Electrons at fillings 2/9, 4/11 and 5/7 of graphene's N = 2 Landau level, with Yukawa repulsion

Spin-polarized electrons on the infinite plane are confined to graphene's N = 2 Landau level, with ν particles per flux quantum. Lengths are in magnetic lengths ℓ, and energies in e²/ℓ. The pair potential is v(r) = exp(−1.5r)/r, with transform v̂(k) = 2π/√(k² + 2.25). The level's form factor is F = 1 − (3/4)x + (1/16)x², with x = k². We bound ε, the least interaction energy per particle less the uniform mean field, in this projected model.

Bounds are rounded outwards: lower ones and their terms down, and upper ones (the trial states' energies) up. Gaps and percentages come from the printed numbers.

The guiding centres Rⱼ have a structure factor s = ⟨|Σⱼ exp(ik·Rⱼ)|²⟩/N ≥ 0, averaged over angles and without the mean density's peak. Write x = k² and [f] = ∫s f exp(−x/2) dx. A particle has on average aₘ = 2ν − 2(−1)ᵐ + [Lₘ] ≥ 0 partners of relative angular momentum m, with Laguerre's Lₘ(x). The statistics make aₘ = 0 for even m. Pairs of holes can't be negative in number either, so aₘ ≥ 8 − 4/ν for odd m. With U = (1 − (3/4)x + (1/16)x²)² v̂/(4π), ε = ε₀ + [U]/2, where ε₀ = −½∫U exp(−x/2) dx = −0.11729, rounded down. Since s ≥ 0, any W ≤ U has [W] ≤ [U]. A certificate is a W whose moment the constraints bound from below. Interval arithmetic proves each inequality for all x > 0.

Those are the pair constraints. For three-fermion operators O, ⟨O†O + OO†⟩ ≥ 0 gives matrix conditions on the same unknowns. T2 is for a pair with odd m and a hole with angular momentum j about it, up to some m + j. Its diagonal is aₘ/4 + [ψ] ≥ 1, where ψ = 2(i!/(i + l)!) xˡ Lᵢ⁽ˡ⁾(x)² exp(−x/2), i = min(m, j) and l = |m − j|. T1 is for three particles, up to some total angular momentum, and starts with 3a₁ + a₃ ≥ 16 − 16/(3ν).

ν = 2/9.
W = 0.0822L₀ + 0.0155L₁ + 0.0485L₂ + 0.0394L₃ + 0.02L₄ + 0.0031L₅ = 0.2087 − 0.3262x + 0.3177x²/2 − 0.1504x³/6 + 0.0355x⁴/24 − 0.0031x⁵/120 ≤ U

x | 0.5 | 1 | 1.7 | 4 | 6 | 10 | 14.3
U | 0.1237 | 0.0271 | 0.0022 | 0.2000 | 0.2720 | 0.0089 | 1.148
W | 0.0823 | 0.0177 | 0.0021 | 0.1934 | 0.2718 | −0.0266 | 1.133

So [W] = 0.1854 − 0.4174ν + 0.0155a₁ + 0.0394a₃ + 0.0031a₅, and ε ≥ −0.11729 + 0.04632 = −0.07097.

ν = 4/11.
W = 0.0564L₀ + 0.0374L₂ + 0.032L₃ + 0.0161L₄ + 0.0016L₅ = 0.1435 − 0.2432x + 0.246x²/2 − 0.1124x³/6 + 0.0241x⁴/24 − 0.0016x⁵/120 ≤ U

x | 0.5 | 1 | 1.9 | 4 | 7.7 | 10 | 18.5
U | 0.1237 | 0.0271 | 0.0098 | 0.2000 | 0.1813 | 0.0089 | 7.960
W | 0.0504 | 0.0056 | 0.0097 | 0.1832 | 0.1802 | −0.0135 | 7.858

So [W] = 0.1526 − 0.287ν + 0.032a₃ + 0.0016a₅, and ε ≥ −0.11729 + 0.02411 = −0.09318.

ν = 5/7.
W = 0.0575L₀ + 0.0385L₂ + 0.0334L₃ + 0.017L₄ + 0.002L₅ = 0.1484 − 0.2552x + 0.2607x²/2 − 0.1214x³/6 + 0.027x⁴/24 − 0.002x⁵/120 ≤ U

x | 0.5 | 1 | 2 | 4 | 7.2 | 10 | 17
U | 0.1237 | 0.0271 | 0.0152 | 0.2000 | 0.2189 | 0.0089 | 4.541
W | 0.0509 | 0.0044 | 0.0150 | 0.1892 | 0.2171 | −0.0186 | 4.372

So [W] = 0.02816 + 0.0334(a₃ − 12/5) + 0.002(a₅ − 12/5), and ε ≥ −0.11729 + 0.01408 = −0.10321.

Upper bounds come from Hartree–Fock states. Uniform occupation gives νε₀, and each density wave adds its direct energy less its exchange. Laughlin's 1/p state has aₘ = 0 for m < p, so its energy is at most the largest that the constraints then allow. Three crystals that converged poorly, and one with nearly the same aₘ as another, are left out.

State | ν = 2/9 | ν = 4/11 | ν = 5/7
uniform occupation | −0.0260 | −0.0426 | −0.0837
stripes | −0.0515 (period 5.2) | −0.0688 (period 5.5) | −0.0941 (period 5.3)
triangular Wigner crystal | −0.0579 | −0.0552 | −0.0934 (of holes)
triangular crystal of 2-particle bubbles | −0.0513 | −0.0737 | −0.0965 (of holes)
Laughlin fluid | 0.0208 (1/3 with quasiholes) | – | –
triangular crystal of 3-particle bubbles | – | −0.0653 | –
domains of Laughlin's 1/3 and 2/3 | – | −0.0162 | –

Optimized lower bounds follow, first from the pair constraints up to a given m, and last with one group of them left out.

Constraints | ν = 2/9 | ν = 4/11 | ν = 5/7 | Time
s ≥ 0 alone | −0.1173 | −0.1173 | −0.1173 | –
m ≤ 1 | −0.1173 | −0.1173 | −0.1173 | 0.03 s
m ≤ 3 | −0.0989 | −0.1096 | −0.1120 | 0.04 s
m ≤ 5 | −0.0708 | −0.0930 | −0.1031 | 0.06 s
m ≤ 7 | −0.0702 | −0.0919 | −0.1029 | 0.09 s
m ≤ 11 | −0.0700 | −0.0916 | −0.1027 | 0.09 s
m ≤ 15 | −0.0698 | −0.0914 | −0.1026 | 0.1 s
m ≤ 19 | −0.0697 | −0.0913 | −0.1025 | 0.1 s
pairs and T1 to 15 | −0.0697 | −0.0912 | −0.1025 | 0.2 s
pairs and T2 to 4 | −0.0697 | −0.0913 | −0.1025 | 0.1 s
pairs and T2 to 10 | −0.0692 | −0.0883 | −0.1019 | 0.4 s
pairs and T1 to 15 and T2 to 16 | −0.0669 | −0.0870 | −0.1008 | 1.0 s
m ≤ 19 without the statistics' zeros | −0.0699 | −0.0929 | −0.1029 | –
m ≤ 19 without aₘ ≥ 0 | −0.1152 | −0.1156 | −0.1025 | –
m ≤ 19 without hole pairs | – | – | −0.1166 | –

With gaps relative to the best trial state's gain over uniform occupation:
At ν = 2/9, −0.0669 ≤ ε ≤ −0.0579 (28%); T1 and T2 close 24% of the gap that pairs leave.
At ν = 4/11, −0.0870 ≤ ε ≤ −0.0737 (43%); T1 and T2 close 24% of the gap that pairs leave.
At ν = 5/7, −0.1008 ≤ ε ≤ −0.0965 (34%); T1 and T2 close 28% of the gap that pairs leave.

The first amplitudes at the relaxations' optima are uncertified, and 0 means under 0.0005.

m | 1 | 3 | 5 | 7
pseudopotential Vₘ | 0.0417 | 0.0535 | 0.00979 | 0.00209
ν = 2/9: aₘ with pair constraints | 0 | 0 | 0 | 3.39
with T1 and T2 | 0 | 0 | 0.84 | 2.28
in the best trial state | 0.03 | 0.30 | 1.03 | 1.65
ν = 4/11: aₘ with pair constraints | 0.91 | 0 | 1.01 | 5.21
with T1 and T2 | 0.96 | 0 | 2.29 | 2.00
in the best trial state | 1.08 | 0.57 | 1.38 | 1.84
ν = 5/7: aₘ with pair constraints | 2.57 | 2.40 | 2.40 | 4.62
with T1 and T2 | 2.57 | 2.40 | 2.98 | 3.31
in the best trial state | 2.80 | 2.46 | 2.64 | 2.87